The spinless Salpeter equation for two massless quarks in a Coulomb, logarithmic and linear potential

In the continuum in three dimensions (ħ = c = 1, r in GeV⁻¹), H = 2|p| + V(r), with V = −0.25/r + 0.2 ln r + 0.1r. Bound the lowest level E for ℓ = 0, 1 and 3. Gaps are relative to the kinetic energy.

Bounds are rounded outwards (lower ones down, upper ones up). Gaps and other percentages come from the printed numbers.

Two local substitutes for the root give lower bounds. One is Herbst's inequality, which in the sector ℓ is |p| ≥ C/r with C = 2Γ(ℓ/2 + 1)²/Γ(ℓ/2 + ½)². The other uses that the square root is operator monotone: for any φ(r), p² ≥ M = φ′ + (2ℓ + 2)φ/r − φ², so H ≥ V + 2√M if M ≥ 0. From above, the root lies below each tangent (p² + μ²)/(2μ), which gives a Schrödinger operator, and Ritz's method can take it exactly in momentum space. All bounds are proved in interval arithmetic. Brackets show the gap to the best bound on the other side.

For ℓ = 0, where the kinetic energy is about 0.671 (uncertified):
- With C = 2/π, V + 2C/r ≥ 0.8413, with its minimum at r ≈ 2.4, so E ≥ 0.841 (51%).
- φ = 0.5/r gives M = 0.25/r² and E ≥ 0.713 (70%), tightest at r ≈ 1.9.
- φ = 0.04/r + 0.9r/(4 + r²) gives M = 0.0384/r² + 2.628/(4 + r²) − 2.61r²/(4 + r²)² and E ≥ 0.947 (35%), tightest at r ≈ 3.4.
- φ = 0.16/r + 0.83r/(4 + r²) − 0.27r e^(−r) gives M = 0.1344/r² + 2.2244/(4 + r²) − 0.7236e^(−r) + 0.27r e^(−r) − 2.3489r²/(4 + r²)² + 0.4482r²e^(−r)/(4 + r²) − 0.0729r²e^(−2r) and E ≥ 0.997 (28%), tightest at r ≈ 0.73 and 3.3.
- The best φ solves a Klein–Gordon problem: a validated node count shows p² ≥ max(1.052 − V, 0)²/4, so E ≥ 1.052 (19%).
- The tangent μ = 0.34 adds 0.34 to the level of p²/0.34 + V, at most 0.9197, so E ≤ 1.260 (31%).
- The radial function e^(−0.4r) has ⟨V⟩ ≈ 0.5042 and ⟨p²⟩ = 0.16, so Jensen's inequality would put its kinetic term below 0.8000. Its momentum density, ∝ p²/(p² + 0.16)⁴, gives about 0.6791, so E ≤ 1.184 (20%).
- Polynomials of 4, 6 and 8 terms times e^(−0.6r) give E ≤ 1.18200, 1.18168 and 1.18164 (0.9 s).
So 1.052 ≤ E ≤ 1.18164, a gap of 19%. The last Ritz step gained under 0.1% of that.

For ℓ = 1, where the kinetic energy is about 0.808 (uncertified):
- With C = π/2, V + 2C/r ≥ 1.3933, with its minimum at r ≈ 4.5, so E ≥ 1.393 (30%).
- φ = 1.5/r gives M = 2.25/r² and E ≥ 1.361 (34%), tightest at r ≈ 4.3.
- φ = 2.9/r − 2.8e^(−0.5r) gives M = 0.29/r² + 5.04e^(−0.5r)/r + 1.4e^(−0.5r) − 7.84e^(−r) and E ≥ 1.548 (10%), tightest at r ≈ 6.2.
- The best φ gives E ≥ 1.596 (4.5%).
- The tangent μ = 0.41 adds 0.41 to the level of p²/0.41 + V, at most 1.2767, so E ≤ 1.687 (11%).
- The radial function r e^(−0.45r) has ⟨V⟩ ≈ 0.8216 and ⟨p²⟩ = 0.2025, so Jensen's inequality would put its kinetic term below 0.9000. Its momentum density, ∝ p⁴/(p² + 0.2025)⁶, gives about 0.8149, so E ≤ 1.637 (5.1%).
- Polynomials of 4, 6 and 8 terms times r e^(−0.5r) give E ≤ 1.63220, 1.63217 and 1.63216 (1.1 s).
So 1.596 ≤ E ≤ 1.63216, a gap of 4.5%. The last Ritz step gained under 0.1% of that.

For ℓ = 3, where the kinetic energy is about 1.04 (uncertified):
- With C = 9π/8, V + 2C/r ≥ 2.061, with its minimum at r ≈ 7.3, so E ≥ 2.06 (16%).
- φ = 3/r gives M = 12/r² and E ≥ 2.04 (18%), tightest at r ≈ 7.2.
- φ = 0.09/r + 0.1246r e^(−0.1r) gives M = 0.6219/r² + 1.098972e^(−0.1r) − 0.01246r e^(−0.1r) − 0.01552516r²e^(−0.2r) and E ≥ 2.197 (3.0%), tightest at r ≈ 6.8.
- φ = 1.5/r + 0.099r e^(−0.1r) − 0.466r e^(−0.5r) gives M = 8.25/r² + 0.594e^(−0.1r) − 0.0099r e^(−0.1r) − 0.009801r²e^(−0.2r) − 2.796e^(−0.5r) + 0.233r e^(−0.5r) + 0.092268r²e^(−0.6r) − 0.217156r²e^(−r) and E ≥ 2.204 (2.3%), tightest at r ≈ 4.5 and 8.5.
- The best φ gives E ≥ 2.218 (1.0%).
- The tangent μ = 0.53 adds 0.53 to the level of p²/0.53 + V, at most 1.7368, so E ≤ 2.267 (4.7%).
- The radial function r³ e^(−0.55r) has ⟨V⟩ ≈ 1.1929 and ⟨p²⟩ = 0.3025, so Jensen's inequality would put its kinetic term below 1.1000. Its momentum density, ∝ p⁸/(p² + 0.3025)¹⁰, gives about 1.0407, so E ≤ 2.234 (1.5%).
- Polynomials of 4, 6 and 8 terms times r³ e^(−0.6r) give E ≤ 2.22843, 2.22835 and 2.22835 (0.9 s).
So 2.218 ≤ E ≤ 2.22835, a gap of 1.0%. The last Ritz step gained under 0.1% of that.

The step from ℓ = 0 to ℓ = 1 is therefore between 0.41 and 0.59 GeV.